²⁶F in the d5/2–s1/2–d3/2 shell model with a Gaussian force

²⁶F is modelled as one proton and nine neutrons outside an inert ¹⁶O core, in the finite basis of the orbits 0d5/2, 1s1/2 and 0d3/2 at ε = 0, 0.9 and 5.1 MeV. They interact only through the force v exp(−r₁₂²/(0.6 b)²), for oscillator orbitals of length b, with v = −60, −60, 12 and 12 MeV in triplet-even, singlet-even, triplet-odd and singlet-odd states. Bound the ground-state energy E, the lowest of 394 levels.

Bounds are rounded outwards (lower ones down, upper ones up). Gaps come from the printed numbers, and each set of other percentages is rounded to sum to 100%, counting any unlisted rest.

Diagonal elements of the interaction V, in MeV:
d5/2–d5/2, J = 0…5: −1.99, −1.05, −0.47, −0.71, −0.23, −1.36
d5/2–s1/2, J = 2, 3: −0.43, −1.19 (T = 0) and −0.68, 0.09 (T = 1)
d5/2–d3/2, J = 1…4: −2.49, −1.13, −0.60, −1.36 (T = 0) and 0.15, −0.18, 0.06, −1.08 (T = 1)
s1/2–s1/2, J = 0, 1: −1.68, −1.68
s1/2–d3/2, J = 1, 2: −1.19, −0.68 (T = 0) and 0.09, −0.43 (T = 1)
d3/2–d3/2, J = 0…3: −1.27, −0.85, −0.27, −1.13
Between J = 0 pairs in d5/2, s1/2, d3/2, V ≈ [−1.99, −0.66, −1.75; −0.66, −1.68, −0.54; −1.75, −0.54, −1.27].

Average over all determinants of protons (d5/2)¹, neutrons (d5/2)⁶ (s1/2)² (d3/2)¹. Pair counts times means of the unrounded V, isospin 0 then 1, are 3.5·(−1.1006) + 17.5·(−0.4263) for d5/2–d5/2, 1·(−0.8729) + 13·(−0.2342) for d5/2–s1/2, 0.5·(−1.2328) + 6.5·(−0.4065) for d5/2–d3/2, 1·(−1.6831) for s1/2–s1/2 and 2·(−0.2342) for s1/2–d3/2. With Σε = 6.9, this centroid gives E ≤ −13.74.

H is the sum over 45 pairs of V + (ε₁ + ε₂)/9, whose lowest eigenvalues, with their (J, T), are at least −3.417 (0, 1), −3.378 (1, 0), −1.788 (3, 0) and −1.608 (2, 1). So E ≥ 45·(−3.417) ≥ −153.77. By Yang's bound one pair state holds at most 10·16/(2·24) = 10/3 pairs, so filling the multiplets gives E ≥ 10·(−3.417) + 10·(−3.378) + (70/3)·(−1.788) + (5/3)·(−1.608) ≥ −112.35.

Minimizing ⟨H⟩ over two-body density matrices that obey necessary conditions gives a lower bound. Coupled to good angular momentum, the matrix has 63 entries, with ⟨T²⟩ ≥ 20. D, Q and G require ⟨O†O⟩ ≥ 0 for O = aa, a†a† and a†a, and T1 and T2 require ⟨O†O + OO†⟩ ≥ 0 for a†a†a† and a†a†a, in blocks labelled by the rank and isospin of O. Where a row's optimum clearly violates a block not yet imposed, one is named. The last row gives up isospin averaging, to fix exactly Z = 1 valence proton.
conditions | blocks, largest size | E ≥ | gap | violated eigenvalue | time
D | 10, 5 | −153.73 | 3685% | G(1, 0): −4.0 | 30 ms
DQ | 20, 5 | −153.72 | 3685% | G(1, 0): −4.0 | 60 ms
DG | 22, 8 | −23.55 | 232% | Q(3, 0): −0.11 | 80 ms
DQG | 32, 8 | −21.79 | 186% | T2(5/2, 1/2): −0.18 | 80 ms
+T1 | 45, 22 | −19.69 | 130% | T2(3/2, 1/2): −0.097 | 0.1 s
+T2 | 60, 66 | −18.42 | 96% | – | 1 s
+sharp Z | 64, 130 | −15.22 | 11% | – | 24 s
From above, Hartree–Fock (0.2 s) gives −14.21 and diagonalization (394 states, 40 ms) gives −14.79. So −15.22 ≤ E ≤ −14.79 MeV, with the lower bound from the +sharp Z row, whose own certificate isn't printed. Gaps to that upper bound are shares of 3.77 MeV, the depth of V's lowest eigenvalue.

In the trial state, the DQG certificate's squares make up its gap of 7.00 MeV (G 50%, D 47%, Q 3%). Of its 12 G blocks, these matter most. Listed, from unrounded values, are the lowest eigenvalue at the DQ optimum, the MeV lost if the block is dropped, its squares' value in the trial state, and the main transitions in its leading square.
block | eigenvalue | loss | value | transitions
(1, 0) | −4.00 | 14 | 1.71 | 51% d3/2→d5/2, 23% d5/2→d5/2, 12% s1/2→s1/2
(3, 0) | −4.00 | 7.0 | 1.09 | 64% d3/2→d5/2, 15% d3/2→d3/2, 14% d5/2→d5/2
(2, 0) | −3.64 | 3.1 | 0.62 | 36% d3/2→s1/2, 26% d3/2→d5/2, 14% s1/2→d5/2
(4, 0) | −3.05 | 0.014 | 0.08 | 81% d5/2→d5/2, 19% d3/2→d5/2

The orbits' occupations (uncertified), and the number of pairs in the fullest J = 0 isotriplet, with I the total spin:
optimum | d5/2 | s1/2 | d3/2 | pairs | ⟨I²⟩
DQ | 6.00 | 1.65 | 2.35 | 45.00 | −500.3
DQG | 6.16 | 2.05 | 1.78 | 1.46 | 0.006
+T1 | 6.31 | 1.93 | 1.76 | 1.76 | 0.0
+T2 | 6.72 | 2.07 | 1.21 | 1.67 | 0.5
Hartree–Fock | 6.99 | 1.99 | 1.02 | 1.16 | 20.1
diagonalization | 6.89 | 1.99 | 1.11 | 1.16 | 2.0

With ⟨H⟩ ≤ −14.79 added, the last rung proves that the lowest state has, on average, 6.17 to 6.97 nucleons in d5/2, 1.70 to 2.45 in s1/2 and 1.04 to 1.65 in d3/2.